Bounding an observable with 2-RDM conditions: 6 electrons in 6 orbitals of the molecule B1=CCS1

The molecule C₂H₃BS (SMILES B1=CCS1, with its heavy atoms numbered from the left). Bond lengths in Å: C3–S 1.87; C3–H7 1.09. We keep 6 electrons in 6 atom-centred combinations of RHF/6-31G orbitals, and freeze the other 30. They are 1 = sp(C3→H7), 2 = s(H7), 3 = sp(C3→S), 4 = sp(S→C3), 5 = sp(S), 6 = p(B).

H = Σ h_pq E_pq + ½ Σ (pq|rs)(E_pq E_rs − δ_qr E_ps), where E_pq = a_p†a_q + b_p†b_q, and a and b annihilate up and down electrons. Our bounds are for this finite model, defined by these rounded integrals, with h_pq = h_qp, (pq|rs) = (qp|rs) = (rs|pq) and all others zero. Repulsion integrals under 4 were replaced by their mean field. All energies are in millihartree.
h11 = −2329, h22 = −1838, h33 = −2401, h44 = −2293, h55 = −2373, h66 = −1262, h12 = −423, h13 = −169, h14 = −44, h15 = 12, h16 = −13, h23 = −46, h24 = −28, h25 = 3, h26 = 16, h34 = −312, h35 = −20, h36 = 93, h45 = −243, h46 = 133, h56 = 37
(11|11) = 805, (11|22) = 494, (11|33) = 635, (11|44) = 304, (11|55) = 227, (11|66) = 258, (22|22) = 813, (22|33) = 372, (22|44) = 229, (22|55) = 190, (22|66) = 191, (33|33) = 734, (33|44) = 377, (33|55) = 265, (33|66) = 284, (44|44) = 567, (44|55) = 471, (44|66) = 265, (55|55) = 572, (55|66) = 222, (66|66) = 513
(12|12) = 14, (13|13) = 67, (16|16) = 4, (23|23) = 5, (34|34) = 12, (35|35) = 4, (45|45) = 71
(11|13) = 19, (11|14) = 11, (11|15) = −8, (11|16) = −11, (11|23) = 7, (11|25) = −6, (11|34) = −5, (11|35) = −27, (11|45) = 39, (11|56) = 7, (22|12) = 26, (22|13) = 15, (22|14) = 9, (22|15) = −5, (22|16) = −6, (22|23) = −14, (22|25) = −11, (22|26) = −6, (22|35) = −12, (22|45) = 27, (22|56) = 4, (33|12) = −18, (33|13) = 29, (33|14) = 5, (33|15) = −4, (33|16) = −9, (33|23) = 16, (33|25) = −4, (33|34) = 16, (33|35) = −32, (33|45) = 50, (33|46) = −9, (33|56) = 8, (44|13) = 24, (44|14) = −7, (44|23) = 10, (44|24) = −4, (44|34) = 23, (44|36) = −4, (44|45) = 53, (44|46) = −11, (55|13) = 16, (55|14) = −8, (55|23) = 7, (55|25) = 4, (55|35) = 14, (55|45) = −10, (55|56) = −11, (66|12) = −5, (66|16) = 7, (66|23) = 7, (66|26) = 8, (66|34) = 7, (66|35) = −7, (66|36) = 8, (66|45) = 4, (66|56) = 14
(12|13) = 4, (13|15) = −4, (13|34) = 7, (13|45) = 6, (34|45) = 13, (35|45) = −9

We want two-sided bounds on A = n6, the number of electrons in p(B), in the lowest singlet. Which conditions matter for it? The variational 2-RDM (two-electron reduced density matrix) lower bound, or bootstrap, is a semidefinite program. Its unknowns are the one- and two-body moments (expectation values), and it minimizes ⟨H⟩ under conditions that the true state meets. The moments that it finds, the minimizer, need not be those of any state. They can be taken real, and averaged over spin rotations. We start with the sum rules ⟨N⟩ = 6, ⟨E_pq N⟩ = 6⟨E_pq⟩ and ⟨S²⟩ = 0, and with ⟨O†O⟩ ≥ 0 for every O that removes two electrons (the P condition), adds two (Q) or moves one (G). To bound A, we minimize ⟨A⟩ or ⟨−A⟩ instead, with the ceiling ⟨H⟩ ≤ −9669.39, which is just above the energy of the trial state. At each step we try further conditions, going on to larger ones, up to a limit, if none gains much. We shortlist them by their results, and from that list keep the cheapest that narrows the range at least half as much as the best. Tables also give the gain in the energy bound.

For orbital 1, say, α1 = a1†a1, β1 = b1†b1, α1′ = 1 − α1, n1 = E11, m1 = 2 − n1, q1 = n1 − 1, and S1 is its spin. A configuration lists the number of electrons in each orbital. We compare with a trial state, here the lowest singlet eigenvector, at −9669.400. Its main configurations, with their weights rounded down, are 111120 30.9%, 201120 14.6%, 110220 10.9%, 112020 8.7%, 021120 7.7%, 200220 6.2%. Numbers are computed in floating point unless they are called proved. Proved bounds are rounded outwards. Unproved energies and gains can be off by 1 in their last digit, as we round them so that they add up. Working uses the printed numbers, an expectation value given without working uses the unrounded moments, and a 0 may be a small number rounded.

The trial state has ⟨A⟩ = 0.1224. Adding λA to H, made Hermitian, would change its energy by λ⟨A⟩ − ½χλ² to second order, with χ = 0.364 per hartree. So actual states with a small extra energy g can shift ⟨A⟩ by about √(2χg). P, Q and G bound the energy by −9670.876, which is g = 1.486 below the ceiling, and that suggests a range of ±0.0329. Diagonalizing H + λA for all λ shows that actual singlet states within that g shift it by −0.0308 and +0.0350 at most.

Step 1. The range is 0.0931 to 0.1600, a width of 0.0669. We always look at the end that is further from the trial state's value. Here that is the upper end, the minimizer of ⟨−A⟩. We show a few of the moments, rounded, in units of 10⁻⁴. We mostly pick ones that differ a lot from the trial state's, or that A or a test below depends on.
moment | meaning | trial state | minimizer
n6 | electrons in p(B) | 1224 | 1600
q4 | excess electrons in sp(S→C3) | −125 | −313
q2q3 | excess electrons in s(H7) times excess electrons in sp(C3→S) | 432 | 467
S1·S3 | spin correlation of sp(C3→H7) and sp(C3→S) | 114 | 154
E63 | an electron from sp(C3→S) to p(B) | −3173 | −3567
E64 | an electron from sp(S→C3) to p(B) | −3369 | −3787
E63m3 | an electron from sp(C3→S) to p(B), times holes in sp(C3→S) | −1872 | −2120
Against the trial state, the minimizer changes the terms of H that move no electrons by +9.52. Among the others, it saves most on moving an electron from sp(S→C3) to p(B) (−10.39), then an electron from sp(C3→S) to p(B) (−7.24).

In the first two steps we search separately for broken equations ⟨[H, E_pq]⟩ = 0, and may reserve a numbered test for one of them, even if other kinds of test promise more. To find the other numbered tests, we scan thousands of simple inequalities at the minimizer, and pick a few that it breaks, favouring short ones with a large estimated gain.

(1) An eigenstate's energy doesn't change to first order when sp(C3→S) is rotated into p(B), so ⟨[H, E63]⟩ = 0. We write out the commutator's largest terms, with the moments as plain numbers, and add the others last.
⟨[H, E63]⟩ = ⟨124 E43 + 269 E64 + 450 E63m3 + 89 − 63 E63 − 377 E63q1 − 112 E63q4 + …⟩ = 124(0.897) + 269(−0.3787) + 450(−0.212) + 89 − 63(−0.3567) − 377(−0.0511) − 112(0.1643) + (−54.41) ≈ −28.12, which is impossible.

Erdahl's T2 condition is ⟨O†O + OO†⟩ ≥ 0 for any sum O of products of a creator followed by two annihilators. The three-body terms cancel.
(2) This tests the amplitude for moving an electron from sp(C3→H7) to p(B) with the T2 operators u = a3†a1a2, v = a3†a2a6 and w = b3†b1a2, writing (u,v) for ⟨u†v + vu†⟩.
(u,u) = ⟨α1α2α3′ + α1′α2′α3⟩ = ⟨¼ + ¼ q1q2 − ¼ q1q3 − ¼ q2q3 + ⅓ S1·S2 − ⅓ S1·S3 − ⅓ S2·S3⟩ = 27
(v,v) = ⟨α2α3′α6 + α2′α3α6′⟩ = ⟨¼ − ¼ q2 + ¼ q3 − ¼ q2q3 + ¼ q2n6 − ¼ q3n6 − ⅓ S2·S3 + ⅓ S2·S6 − ⅓ S3·S6⟩ = 2794
(w,w) = ⟨β1α2β3′ + β1′α2′β3⟩ = ⟨¼ + ¼ q1q2 − ¼ q1q3 − ¼ q2q3 − ⅓ S1·S2 − ⅓ S1·S3 + ⅓ S2·S3⟩ = 2790
(u,v) = ⟨−a6†a1α2 + a6†a1α3⟩ = ⟨−⅙ E61q2 + ⅙ E61q3 + ⅙ E21E62 − ⅙ E31E63⟩ = 271
(u,w) = ⟨a1†b3†b1a3⟩ = ⟨−⅔ S1·S3⟩ = −103
(v,w) = ⟨−a6†b3†b1a3⟩ = ⟨−⅙ E61 − ⅙ E61q3 − ⅓ E31E63⟩ = 43
For O = 20u − 2v + w, (O,O) = 400(27) + 4(2794) + 2790 − 80(271) + 40(−103) − 4(43) = −1206, which is impossible. The trial state gives 3437.

T1 is like T2, but for products of three annihilators. Braces limit O to some orbitals. Three sets in braces give the orbitals for each of O's three factors. Doublet or quartet limits O to that spin. The Brillouin conditions are ⟨[H, E_pq]⟩ = 0, which holds in any eigenstate.
A condition's cost is its number of Lagrange multipliers: one for an equation or inequality, and r(r + 1)/2 for each spin block with r rows, which makes 2034 for P, Q and G.
To search for good orbitals for a type of condition, we estimate the gains of many choices for the end that we look at, solve with up to three of the most promising, and list the best for that end. Other candidates may just take the orbitals of a numbered test. In all we solve with 13 conditions, and list 8.
condition | cost | energy gain | least ⟨A⟩ | greatest ⟨A⟩ | width
(1) alone | 1 | 0.000 | 0.1088 | 0.1436 | 0.0348
(2) with any coefficients | 6 | 0.037 | 0.0933 | 0.1596 | 0.0663
T2 on {3}†{2}{1,6} | 13 | 0.055 | 0.0934 | 0.1594 | 0.0660
Brillouin conditions | 15 | 0.000 | 0.1167 | 0.1354 | 0.0187
quartet T2 on {1,2,3,4}†{1,3}{2,3} | 78 | 0.106 | 0.0944 | 0.1589 | 0.0645
T2 on {3,4,5,6}†{1}{1,2} | 88 | 0.097 | 0.0938 | 0.1587 | 0.0649
T1 on {1,2}{1,2,3}{1,4,6} | 259 | 0.471 | 0.0986 | 0.1536 | 0.0550
quartet T2 on {1,2,3,4} | 300 | 0.359 | 0.0975 | 0.1558 | 0.0583
The Brillouin conditions close 0% of the energy gap, but 72% of the range. We keep (1) alone.

Step 2. We look at the upper end, the minimizer of ⟨−A⟩.
moment | meaning | trial state | minimizer
n6 | electrons in p(B) | 1224 | 1436
q4 | excess electrons in sp(S→C3) | −125 | −435
S1·S3 | spin correlation of sp(C3→H7) and sp(C3→S) | 114 | 153
E63 | an electron from sp(C3→S) to p(B) | −3173 | −3358
E64m4 | an electron from sp(S→C3) to p(B), times holes in sp(S→C3) | −1890 | −2025

(3) An eigenstate's energy doesn't change to first order when sp(S→C3) is rotated into p(B), so ⟨[H, E64]⟩ = 0.
⟨[H, E64]⟩ = ⟨113 + 269 E63 + 93 E43 + 302 E64m4 + 125 E64 − 118.5 n6 − 93 E64q3 + …⟩ = 113 + 269(−0.3358) + 93(0.9082) + 302(−0.2025) + 125(−0.3504) − 118.5(0.1436) − 93(0.1608) + 19.44 ≈ −10.35, which is impossible.

(4) This tests the amplitude for moving an electron from sp(C3→H7) to p(B) with the T1 operators u = a1a2b3, v = a2b3a6 and w = b1a2a3.
(u,u) = ⟨α1α2β3 + α1′α2′β3′⟩ = ⟨¼ + ¼ q1q2 + ¼ q1q3 + ¼ q2q3 + ⅓ S1·S2 − ⅓ S1·S3 − ⅓ S2·S3⟩ = 21
(v,v) = ⟨α2β3α6 + α2′β3′α6′⟩ = ⟨¼ − ¼ q2 − ¼ q3 + ¼ q2q3 + ¼ q2n6 + ¼ q3n6 − ⅓ S2·S3 + ⅓ S2·S6 − ⅓ S3·S6⟩ = 3177
(w,w) = ⟨β1α2α3 + β1′α2′α3′⟩ = ⟨¼ + ¼ q1q2 + ¼ q1q3 + ¼ q2q3 − ⅓ S1·S2 − ⅓ S1·S3 + ⅓ S2·S3⟩ = 2775
(u,v) = ⟨−a6†a1 + a6†a1α2 + a6†a1β3⟩ = ⟨⅙ E61q2 + ⅓ E61q3 − ⅙ E21E62 + ⅙ E31E63⟩ = −258
(u,w) = ⟨−a1†b3†b1a3⟩ = ⟨⅔ S1·S3⟩ = 102
(v,w) = ⟨−a6†b3†b1a3⟩ = ⟨−⅙ E61 − ⅙ E61q3 − ⅓ E31E63⟩ = 47
For O = 20u + 2v − w, (O,O) = 400(21) + 4(3177) + 2775 + 80(−258) − 40(102) − 4(47) = −1025, which is impossible. The trial state gives 3679.

T2′ extends T2 by letting each of its two squares add its own single annihilators, on any of the same orbitals, to O. We can ask that a few orbitals have a positive reduced density matrix, with only the electron numbers and spins that the other orbitals can complete. Its higher moments are new unknowns, shared with any other condition on those orbitals. A triangle inequality says that the probabilities of an occupation pattern on three spin orbitals and of its opposite have a nonnegative sum.
We solve with 16 conditions, and list 8.
condition | cost | energy gain | least ⟨A⟩ | greatest ⟨A⟩ | width
(4) alone | 1 | 0.000 | 0.1088 | 0.1434 | 0.0346
(3) alone | 1 | 0.000 | 0.1122 | 0.1406 | 0.0284
Brillouin conditions | 15 | 0.000 | 0.1167 | 0.1354 | 0.0187
T2′ on {1,2} | 81 | 0.000 | 0.1088 | 0.1436 | 0.0348
density matrix of {1,2,4} | 105 | 0.212 | 0.1101 | 0.1421 | 0.0320
quartet T2 on {1,2,3,4} | 300 | 0.359 | 0.1112 | 0.1413 | 0.0301
all triangle inequalities | 440 | 0.000 | 0.1088 | 0.1436 | 0.0348
T2′ on {1,3,4}†{1}{2,3,6} | 451 | 0.201 | 0.1097 | 0.1423 | 0.0326
We keep the Brillouin conditions.

Step 3. We look at the upper end, the minimizer of ⟨−A⟩.
moment | meaning | trial state | minimizer
n6 | electrons in p(B) | 1224 | 1354
S2·S4 | spin correlation of s(H7) and sp(S→C3) | 113 | 152
S4·S6 | spin correlation of sp(S→C3) and p(B) | −423 | −490
E63 | an electron from sp(C3→S) to p(B) | −3173 | −3244
E64 | an electron from sp(S→C3) to p(B) | −3369 | −3448

We solve with 17 conditions, and list 8.
condition | cost | energy gain | least ⟨A⟩ | greatest ⟨A⟩ | width
T1 on {1,2,6} | 37 | 0.012 | 0.1167 | 0.1353 | 0.0186
T2′ on {1,2} | 81 | 0.000 | 0.1167 | 0.1354 | 0.0187
quartet T1 | 210 | 0.109 | 0.1168 | 0.1342 | 0.0174
density matrices of {1,2,4}, {1,2,6}, {1,3,4} and {3,4,6} | 420 | 0.475 | 0.1177 | 0.1325 | 0.0148
T2 on {1,3,4,6}†{1,2}{2,6} | 484 | 0.322 | 0.1173 | 0.1336 | 0.0163
T1 on {1,2,3,4,6} | 875 | 0.880 | 0.1190 | 0.1297 | 0.0107
T2 on {1,3,4,6}†{1,2}{1,3,6} | 1200 | 0.554 | 0.1181 | 0.1327 | 0.0146
T2′ on {1,2,3,4}†{1,3}{2,3,4} | 1588 | 0.608 | 0.1183 | 0.1324 | 0.0141
We keep T1 on {1,2,3,4,6}.

Step 4. We look at the upper end, the minimizer of ⟨−A⟩.
moment | meaning | trial state | minimizer
n6 | electrons in p(B) | 1224 | 1297
S2·S3 | spin correlation of s(H7) and sp(C3→S) | −125 | −153
S2·S4 | spin correlation of s(H7) and sp(S→C3) | 113 | 143
E63 | an electron from sp(C3→S) to p(B) | −3173 | −3215
E64 | an electron from sp(S→C3) to p(B) | −3369 | −3415

The stability condition is ⟨[O†, [H, O]]⟩ ≥ 0 for every combination O of the E_pq, which keeps N and S and so can't lower the energy.
We solve with 11 conditions, and list 6.
condition | cost | energy gain | least ⟨A⟩ | greatest ⟨A⟩ | width
T2 on {1,2} | 39 | 0.000 | 0.1190 | 0.1297 | 0.0107
quartet T1 | 210 | 0.019 | 0.1190 | 0.1296 | 0.0106
stability condition | 666 | 0.000 | 0.1190 | 0.1297 | 0.0107
density matrix of {2,3,4,6} | 860 | 0.251 | 0.1195 | 0.1275 | 0.0080
T1 on {1,3,4,5,6} | 875 | 0.184 | 0.1192 | 0.1280 | 0.0088
T2′ on {3,4,5,6}†{3,4,5}{3,4,6} | 2380 | 0.062 | 0.1191 | 0.1289 | 0.0098
We keep the density matrix of {2,3,4,6}.

Step 5. We look at the upper end, the minimizer of ⟨−A⟩.
moment | meaning | trial state | minimizer
n6 | electrons in p(B) | 1224 | 1275
S3·S4 | spin correlation of sp(C3→S) and sp(S→C3) | −4016 | −3975
S4·S6 | spin correlation of sp(S→C3) and p(B) | −423 | −449
E63 | an electron from sp(C3→S) to p(B) | −3173 | −3202
E64 | an electron from sp(S→C3) to p(B) | −3369 | −3400

We solve with 14 conditions, and list 6.
condition | cost | energy gain | least ⟨A⟩ | greatest ⟨A⟩ | width
quartet T2 on {1,2,3,4,5}†{1,3,5}{2,3,5} | 465 | 0.024 | 0.1195 | 0.1272 | 0.0077
T1 on {1,3,4,5,6} | 875 | 0.043 | 0.1196 | 0.1270 | 0.0074
T1 on {1,3,5}{2,4,5}{1,3,4,6} | 1396 | 0.070 | 0.1197 | 0.1268 | 0.0071
all of T1 | 2695 | 0.173 | 0.1202 | 0.1257 | 0.0055
T2′ on {1,2,3,4} | 2928 | 0.048 | 0.1196 | 0.1270 | 0.0074
T2′ on {1,2,3,4,5}†{1,2,3}{1,2,5} | 3705 | 0.048 | 0.1196 | 0.1270 | 0.0074
We keep all of T1.

For comparison, we add whole conditions to P, Q and G in place of ours.
condition | cost | energy gap | width | width with the Brillouin conditions too
all of T1 | 2695 | 0.207 | 0.0252 | 0.0061
all of T2′ | 30201 | 0.020 | 0.0093 | 0.0022

For the conditions that we kept, the Lagrange multipliers write A and −A as constants plus terms with nonnegative expectation values (sum-of-squares certificates, too long to print). Rounding them and the trial state, checking in exact arithmetic and rounding the result outwards proves 0.1202 ≤ ⟨A⟩ ≤ 0.1257.